Casimir bounds for a Heisenberg magnet on an open chain of ten sites

Site i has spin sᵢ and spin vector Sᵢ (ħ = 1). Enclose the lowest eigenvalue E₀ of
  (a) H = 3S₁·S₂ + S₂·S₃ + S₃·S₄ + 4S₄·S₅ + 3S₅·S₆ + 4S₆·S₇ + S₇·S₈ + S₈·S₉ + 3S₉·S₁₀, with spin 1/2 on sites 1, 3, 4, 7, 8 and 10; 1 on sites 2, 5, 6 and 9
  (b) H = S₁·S₂ + 3S₂·S₃ + 3S₃·S₄ + S₄·S₅ + S₅·S₆ + 3S₆·S₇ + S₇·S₈ + S₈·S₉ + S₉·S₁₀, with all spins 1/2
  (c) H = S₁·S₂ + S₂·S₃ + S₃·S₄ + S₄·S₅ + S₅·S₆ + S₆·S₇ + S₇·S₈ + S₈·S₉ + S₉·S₁₀, with spin 5/2 on sites 1, 4, 7 and 10; 1/2 on sites 2, 3, 5, 6, 8 and 9

Bounds are rounded outwards (lower ones down, upper ones up). Percentages come from the rounded numbers as printed.

(a) Giving each term its own lowest eigenvalue, E₀ ≥ −47/2. Larger blocks can do better, and the addition of angular momenta solves some of them.

If the spins of two groups of sites add up to p ≥ q, the scalar product of their spin vectors is at least −q(p + 1). Allowing stars (a site with some of its neighbours), write H as the sum of the left sides in
  2S₁·S₂ ≥ −2·(1/2)·2 = −2
  3S₆·S₇ ≥ −3·(1/2)·2 = −3
  2S₉·S₁₀ ≥ −2
  S₂·(S₁ + S₃) ≥ −1·2 = −2
  S₄·(S₃ + S₅) ≥ −(1/2)·(5/2) = −5/4
  3S₅·(S₄ + S₆) ≥ −3·1·(5/2) = −15/2
  S₇·(S₆ + S₈) ≥ −5/4
  S₉·(S₈ + S₁₀) ≥ −2
The shared terms add up: 2 + 1 = 3 for S₁·S₂, S₉·S₁₀; 3 + 1 = 4 for S₆·S₇; 1 + 3 = 4 for S₄·S₅. So E₀ ≥ −21.

For an upper bound, take the state with
  S₁ + S₃ (spin 1) and S₂ coupled to spin 0, with scalar product −2
  S₅ + S₇ (spin 3/2) and S₄ + S₆ (spin 3/2) coupled to spin 0, with scalar product −15/4
  S₈ + S₁₀ (spin 1) and S₉ coupled to spin 0, with scalar product −2
In a group of sites at its largest spin p, Sᵢ acts as sᵢ/p times the group's spin, and an inner bond gives sᵢsⱼ. A bond between separate factors of the state gives ⟨Sᵢᶻ⟩⟨Sⱼᶻ⟩. This gives ⟨H⟩ = 3·(−1) − 1 + 4·(−5/6) + 3·(−5/3) + 4·(−5/6) − 1 + 3·(−1) = −59/3 ≤ −19.6666.

Hence −21 ≤ E₀ ≤ −19.6666, a gap of 6.8% of the trial energy's depth below the spectrum's mean (at 0). Numerically (uncertified) E₀ ≈ −20.2482, so the lower bound has 56% of the slack.

(b) Term by term, E₀ ≥ −45/4.

Allowing stars, write H as the sum of the left sides in
  S₆·S₇ ≥ −(1/2)·(3/2) = −3/4
  S₂·(S₁ + S₃) ≥ −(1/2)·2 = −1
  2S₃·(S₂ + S₄) ≥ −2
  S₄·(S₃ + S₅) ≥ −1
  S₆·(S₅ + S₇) ≥ −1
  S₇·(S₆ + S₈) ≥ −1
  S₉·(S₈ + S₁₀) ≥ −1
Here 1 + 1 + 1 = 3 for S₆·S₇; 1 + 2 = 3 for S₂·S₃; 2 + 1 = 3 for S₃·S₄. So E₀ ≥ −31/4 = −7.75.

For an upper bound, take 2a + 2b − c + d, where a = (1,2)(3,4)(5,8)(6,7)(9,10), b = (1,8)(2,3)(4,5)(6,7)(9,10), c = (1,2)(3,4)(5,6)(7,8)(9,10), d = (1,4)(2,3)(5,6)(7,8)(9,10) are products of singlets (↑↓ − ↓↑)/√2. Between two of them, Sᵢ·Sⱼ is −3/4 or 3/4 times the overlap if their bonds link i to j in an odd or even number of steps, and otherwise 0. So
  ⟨a|H|a⟩ = (3/4)(−1 − 3 − 3 − 1) = −6
  ⟨a|b⟩ = 1/4, ⟨a|H|b⟩ = (3/16)(−1 − 3 − 3 − 1 − 3 − 1) = −9/4
  ⟨a|c⟩ = −1/2, ⟨a|H|c⟩ = (−3/8)(−1 − 3 − 1 − 3 − 1 − 1) = 15/4
  ⟨a|d⟩ = 1/4, ⟨a|H|d⟩ = (3/16)(−1 − 3 − 3 − 1 − 3 − 1 − 1) = −39/16
  ⟨b|H|b⟩ = (3/4)(−3 − 1 − 3 − 1) = −6
  ⟨b|c⟩ = −1/8, ⟨b|H|c⟩ = (−3/32)(−1 − 3 − 3 − 1 − 1 − 3 − 1 − 1) = 21/16
  ⟨b|d⟩ = 1/4, ⟨b|H|d⟩ = (3/16)(−3 − 1 − 1 − 3 − 1 − 1) = −15/8
  ⟨c|H|c⟩ = (3/4)(−1 − 3 − 1 − 1 − 1) = −21/4
  ⟨c|d⟩ = −1/2, ⟨c|H|d⟩ = (−3/8)(−1 − 3 − 3 − 1 − 1 − 1) = 15/4
  ⟨d|H|d⟩ = (3/4)(−3 − 1 − 1 − 1) = −9/2
and ⟨H⟩ = [4·(−6) + 8·(−9/4) − 4·(15/4) + 4·(−39/16) + 4·(−6) − 4·(21/16) + 4·(−15/8) − 21/4 − 2·(15/4) − 9/2]/[4 + 8·(1/4) − 4·(−1/2) + 4·(1/4) + 4 − 4·(−1/8) + 4·(1/4) + 1 − 2·(−1/2) + 1] = −69/10 = −6.9.

Hence −7.75 ≤ E₀ ≤ −6.9, a gap of 12% of the trial energy's depth below the spectrum's mean (at 0). Numerically E₀ ≈ −7.2216, so the lower bound has 62% of the slack.

(c) Term by term, E₀ ≥ −51/4.

Allowing stars, write H as the sum of the left sides in
  S₁·S₂ ≥ −(1/2)·(7/2) = −7/4
  S₃·(S₂ + S₄) ≥ −(1/2)·4 = −2
  S₅·(S₄ + S₆) ≥ −2
  S₇·(S₆ + S₈) ≥ −1·(7/2) = −7/2
  S₉·(S₈ + S₁₀) ≥ −2
So E₀ ≥ −45/4 = −11.25.

For an upper bound, take the state with
  S₂ and S₁ coupled to spin 2 down, with scalar product −7/4 and ⟨S₁ᶻ⟩ = −7/3, ⟨S₂ᶻ⟩ = 1/3
  S₄ and S₃ + S₅ (spin 1) coupled to spin 3/2 up, with scalar product −7/2 and ⟨S₃ᶻ⟩ = ⟨S₅ᶻ⟩ = −3/10, ⟨S₄ᶻ⟩ = 21/10
  S₇ and S₆ + S₈ (spin 1) coupled to spin 3/2 down, with scalar product −7/2 and ⟨S₆ᶻ⟩ = ⟨S₈ᶻ⟩ = 3/10, ⟨S₇ᶻ⟩ = −21/10
  S₉ and S₁₀ coupled to spin 2 up, with scalar product −7/4 and ⟨S₉ᶻ⟩ = −1/3, ⟨S₁₀ᶻ⟩ = 7/3
The moments follow from a rule: if spins p and q are coupled to total spin S with Sᶻ = S, the first has the mean z component [S(S+1) + p(p+1) − q(q+1)]/(2S + 2). This gives ⟨H⟩ = −7/4 + (1/3)·(−3/10) − 7/4 − 7/4 + (−3/10)·(3/10) − 7/4 − 7/4 + (3/10)·(−1/3) − 7/4 = −10.79.

Hence −11.25 ≤ E₀ ≤ −10.79, a gap of 4.3% of the trial energy's depth below the spectrum's mean (at 0).